Bounds from concavity in the t–J model on the kagome lattice at n = 7/9

Spin-½ electrons move on an infinite two-dimensional lattice with sites A, B and C in each cell, and the operators c are projected so that no site is doubly occupied. Each cell's bonds, with the far end's cell offset in brackets, are A–B, A–C, B–C, B–A(1,0), C–A(0,1), B–C(1,−1). Each site has four bonds.

  H = Σ_bonds [−t T_ij + J(S_i·S_j − (1/4) n_i n_j)],

with T_ij = Σ_σ (c†_iσ c_jσ + h.c.), n_i = n_i↑ + n_i↓ and S_i the spin at i. Here t = −1 and J = 1. There are n = 7/9 electrons per site, or 7/3 per cell, and e is the ground-state energy per site. What do energy bounds at other values of J prove about w = ⟨∂H/∂J⟩ per site, in any ground state at J = 1?

Bounds on e and w are rounded outwards (lower ones down, upper ones up). Gaps come from the printed numbers.

Here w = 2⟨S_i·S_j⟩ − 0.5⟨n_i n_j⟩, averaged over equivalent terms. The ground state at J = 1 is a trial state at any other J, so e(J) ≤ e(1) + (J − 1)w. A lower bound at a larger J therefore limits w from below, and one at a smaller J from above.

Lower bounds come from Anderson's argument. In a symmetry-averaged state equivalent terms have equal means, so one cell of H − μ Σ n_i has the same mean as any cluster operator h with the same total coefficient for each type of term. That mean is at least the lowest level of h over all particle numbers. All sites are equivalent. The coefficients are optimized on the sites A01 B01 C01 C10 A11, and then on A01 B01 C01 A02 B02 C10 A11 B11 C11 A12, there with T_ij and S_i·S_j allowed on further pairs, in 13 s a point. Sites are named by position, so B10 is site B of cell (1,0). Upper bounds are from mean-field states or strips in matrix-product states of bond dimension up to 64. The gap between the two is given relative to the energy that the upper bound gains over uncorrelated sites, filled at random.

At J = 1, with sites numbered from 1 as listed, the coefficients on five sites, at μ = 0.57, round to
  h = 3.99(T_12 + T_23 + T_24 + T_25)/4 + 2.01(T_13 + T_45)/2 + 4(S_1·S_2 + S_2·S_3 + S_2·S_4 + S_2·S_5)/4 + 2(S_1·S_3 + S_4·S_5)/2 + 2.35(n_1 n_2 + n_2 n_3 + n_2 n_4 + n_2 n_5)/4 − 3.85(n_1 n_3 + n_4 n_5)/2 + 2.36(n_1 + n_3 + n_4 + n_5)/4 − 4.07 n_2.
With 0, 1, 2, … electrons the lowest levels are about 0.00, −4.70, −4.971, −4.970, −4.969, −4.71. The proved minimum gives e ≥ [−4.9711 + 0.57 × 7/3]/3 ≥ −1.214. A separate certificate, not shown, has less rounded coefficients, and its own minimum over all particle numbers gives −1.213.

At J = 2, the coefficients on five sites, at μ = −0.71, round to
  h = 3.96(T_12 + T_23 + T_24 + T_25)/4 + 2.04(T_13 + T_45)/2 + 9.09(S_1·S_2 + S_2·S_3 + S_2·S_4 + S_2·S_5)/4 + 2.91(S_1·S_3 + S_4·S_5)/2 + 1.41(n_1 n_2 + n_2 n_3 + n_2 n_4 + n_2 n_5)/4 − 4.41(n_1 n_3 + n_4 n_5)/2 + 4.55(n_1 + n_3 + n_4 + n_5)/4 − 2.42 n_2.
The levels are about 0.00, −3.16, −3.968, −3.969, −3.971, −3.87. The proved minimum gives e ≥ [−3.9707 − 0.71 × 7/3]/3 ≥ −1.876. A separate certificate with less rounded coefficients gives −1.875.

The table's other lower bounds, including all those on 10 sites, come from separate certificates that are not shown. Unless stated otherwise, what follows uses the better lower bound in each row.
J | lower bound, 5 sites | lower bound, 10 sites | upper bound | uncorrelated sites | gap
0 | −0.835 | −0.736 | – | – | –
0.25 | −0.892 | −0.816 | – | – | –
0.5 | −0.988 | −0.920 | −0.799 | −0.151 | 19%
0.75 | −1.088 | −1.032 | – | – | –
1 | −1.213 | −1.170 | −1.047 | −0.302 | 17%
1.5 | −1.541 | −1.475 | – | – | –
2 | −1.875 | −1.793 | −1.616 | −0.605 | 18%
3 | −2.553 | −2.443 | – | – | –
4 | −3.235 | −3.109 | – | – | –

The chords from J = 1 are:
  to 0: w ≤ (−1.047 + 0.736) ≤ −0.311
  to 0.25: w ≤ (−1.047 + 0.816)/0.75 ≤ −0.308
  to 0.5: w ≤ (−1.047 + 0.920)/0.5 ≤ −0.254
  to 0.75: w ≤ (−1.047 + 1.032)/0.25 ≤ −0.060
  to 1.5: w ≥ (−1.475 + 1.047)/0.5 ≥ −0.856
  to 2: w ≥ (−1.793 + 1.047) ≥ −0.746
  to 3: w ≥ (−2.443 + 1.047)/2 ≥ −0.698
  to 4: w ≥ (−3.109 + 1.047)/3 ≥ −0.688
So −0.688 ≤ w ≤ −0.311, from J = 4 and 0. The trial state has −0.530 (uncertified). With five sites the range is −0.730 to −0.212. The short chord to 1.5 is not the best, and over so small a step the gap 0.123 amounts to 0.25 in w.

At J = 0.5 the best chords go to 3 and 0: w ≥ (−2.443 + 0.799)/2.5 ≥ −0.658 and w ≤ (−0.799 + 0.736)/0.5 ≤ −0.126, against −0.435 in the trial state.
At J = 2 the best chords go to 4 and 0.75: w ≥ (−3.109 + 1.616)/2 ≥ −0.747 and w ≤ (−1.616 + 1.032)/1.25 ≤ −0.467, against −0.591 in the trial state.
These two ranges overlap, so they do not prove that w changes at all. Concavity also fills in the table: e(1.25) is at least the average of −1.170 and −1.475, so at least −1.323, and at most −1.047 + 0.25 × (−0.311) ≤ −1.124.